Traces of powers of H for six Pauli strings on four qubits

Each site has a spin ½ with Pauli matrices X, Y, Z, and a string is a product of these. From symmetries and four moments of the spectrum, bound the lowest eigenvalue E₀ of
  (a) H = −4Z₄ − X₁Z₂ + 3Y₁Y₂ − 2Y₁Z₃ − 4Z₃Z₄ − 2X₁Z₃Z₄
  (b) H = 4Z₄ + X₁Z₂ + 4Y₁Y₂ − Y₁Z₃ − 2Z₃Z₄ + 2X₁Z₃Z₄

Bounds are rounded outwards (lower ones down, upper ones up). Percentages come from the rounded numbers as printed.

(a) Let τ be the trace divided by 16, which picks out the constant term. Then τ(H) = 0 and τ(H²) = 16 + 1 + 9 + 4 + 16 + 4 = 50. The commuting pairs give
  2(−4Z₄)(−X₁Z₂) = 8X₁Z₂Z₄
  2(−4Z₄)(3Y₁Y₂) = −24Y₁Y₂Z₄
  2(−4Z₄)(−2Y₁Z₃) = 16Y₁Z₃Z₄
  2(−4Z₄)(−4Z₃Z₄) = 32Z₃
  2(−4Z₄)(−2X₁Z₃Z₄) = 16X₁Z₃
  2(−X₁Z₂)(3Y₁Y₂) = −6Z₁X₂
  2(−X₁Z₂)(−4Z₃Z₄) = 8X₁Z₂Z₃Z₄
  2(−X₁Z₂)(−2X₁Z₃Z₄) = 4Z₂Z₃Z₄
  2(3Y₁Y₂)(−2Y₁Z₃) = −12Y₂Z₃
  2(3Y₁Y₂)(−4Z₃Z₄) = −24Y₁Y₂Z₃Z₄
  2(−2Y₁Z₃)(−4Z₃Z₄) = 16Y₁Z₄
  2(−4Z₃Z₄)(−2X₁Z₃Z₄) = 16X₁
so H² = 50 + 8X₁Z₂Z₄ − 24Y₁Y₂Z₄ + 16Y₁Z₃Z₄ + 32Z₃ + 16X₁Z₃ − 6Z₁X₂ + 8X₁Z₂Z₃Z₄ + 4Z₂Z₃Z₄ − 12Y₂Z₃ − 24Y₁Y₂Z₃Z₄ + 16Y₁Z₄ + 16X₁. Pairing equal strings, τ(H³) = 0 and τ(H⁴) = 50² + 8² + 24² + 16² + 32² + 16² + 6² + 8² + 4² + 12² + 24² + 16² + 16² = 6024.

By Samuelson's inequality, a value taken by a fraction w of a list is within √(variance·(1/w − 1)) of its mean. With w = 1/16, E₀ ≥ −√(50·15) = −5√30 ≥ −27.3862.

The string X₁Y₂X₄ anticommutes with every term, so −E₀ is a level of equal multiplicity, and E₀² fills at least 1/8 of the spectrum of H². For H², the variance is τ(H⁴) − τ(H²)². Here the mean is 50 and the variance is 6024 − 2500 = 3524. So E₀² ≤ 50 + √(3524·7) = 50 + 2√6167, and E₀ ≥ −14.3896.

The best mixed state proportional to (H − b)² has as its energy the lower root of τ(H²)x² − τ(H³)x − τ(H²)². From 50x² − 2500 = 0, E₀ ≤ −5√2 ≤ −7.0710. To do better, take these blocks side by side (unnormalized, with Z = 1 on ↑):
  3|↑↑⟩ + (−1 − 2i)|↑↓⟩ + (2 + 2i)|↓↑⟩ + (2 − i)|↓↓⟩ on sites 1 and 2, with ⟨X₁⟩ = ⟨X₁Z₂⟩ = 4/9, ⟨Y₁⟩ = 22/27, ⟨Y₁Y₂⟩ = −8/9
  |↑↑⟩ on sites 3 and 4, with ⟨Z₃⟩ = ⟨Z₄⟩ = ⟨Z₃Z₄⟩ = 1
A term's mean is the product of its parts' means in the blocks. This gives ⟨H⟩ = −4 − 4/9 + 3·(−8/9) − 2·(22/27) − 4 − 2·(4/9) = −368/27 ≤ −13.6296.

Hence −14.3896 ≤ E₀ ≤ −13.6296, a gap of 5.6% of the trial energy's depth below the spectrum's mean (at 0). Numerically (uncertified) E₀ ≈ −13.6569, so the lower bound has 96% of the slack.

(b) Here τ(H²) = 16 + 1 + 16 + 1 + 4 + 4 = 42. The commuting pairs give
  2(4Z₄)(X₁Z₂) = 8X₁Z₂Z₄
  2(4Z₄)(4Y₁Y₂) = 32Y₁Y₂Z₄
  2(4Z₄)(−Y₁Z₃) = −8Y₁Z₃Z₄
  2(4Z₄)(−2Z₃Z₄) = −16Z₃
  2(4Z₄)(2X₁Z₃Z₄) = 16X₁Z₃
  2(X₁Z₂)(4Y₁Y₂) = 8Z₁X₂
  2(X₁Z₂)(−2Z₃Z₄) = −4X₁Z₂Z₃Z₄
  2(X₁Z₂)(2X₁Z₃Z₄) = 4Z₂Z₃Z₄
  2(4Y₁Y₂)(−Y₁Z₃) = −8Y₂Z₃
  2(4Y₁Y₂)(−2Z₃Z₄) = −16Y₁Y₂Z₃Z₄
  2(−Y₁Z₃)(−2Z₃Z₄) = 4Y₁Z₄
  2(−2Z₃Z₄)(2X₁Z₃Z₄) = −8X₁
so H² = 42 + 8X₁Z₂Z₄ + 32Y₁Y₂Z₄ − 8Y₁Z₃Z₄ − 16Z₃ + 16X₁Z₃ + 8Z₁X₂ − 4X₁Z₂Z₃Z₄ + 4Z₂Z₃Z₄ − 8Y₂Z₃ − 16Y₁Y₂Z₃Z₄ + 4Y₁Z₄ − 8X₁. Pairing equal strings, τ(H³) = 0 and τ(H⁴) = 42² + 8² + 32² + 8² + 16² + 16² + 8² + 4² + 4² + 8² + 16² + 4² + 8² = 3924.

With w = 1/16, E₀ ≥ −√(42·15) = −3√70 ≥ −25.0999.

The string X₁Y₂X₄ anticommutes with every term, so E₀² fills at least 1/8 of the spectrum of H². Here the mean is 42 and the variance is 3924 − 1764 = 2160. So E₀² ≤ 42 + √(2160·7) = 42 + 12√105, and E₀ ≥ −12.8439.

From 42x² − 1764 = 0, E₀ ≤ −√42 ≤ −6.4807. To do better, take these blocks side by side:
  6|↑↑⟩ + (3 + 3i)|↑↓⟩ + (−5 − 3i)|↓↑⟩ + (4 − i)|↓↓⟩ on sites 1 and 2, with ⟨X₁⟩ = −2/5, ⟨Y₁⟩ = −22/35, ⟨X₁Z₂⟩ = −26/35, ⟨Y₁Y₂⟩ = −32/35
  |↓↓⟩ on sites 3 and 4, with ⟨Z₃⟩ = ⟨Z₄⟩ = −1, ⟨Z₃Z₄⟩ = 1
This gives ⟨H⟩ = 4·(−1) − 26/35 + 4·(−32/35) − (−22/35)·(−1) − 2 + 2·(−2/5) = −414/35 ≤ −11.8285.

Hence −12.8439 ≤ E₀ ≤ −11.8285, a gap of 8.6% of the trial energy's depth below the spectrum's mean (at 0). Numerically E₀ ≈ −11.8310, so the lower bound has over 99% of the slack.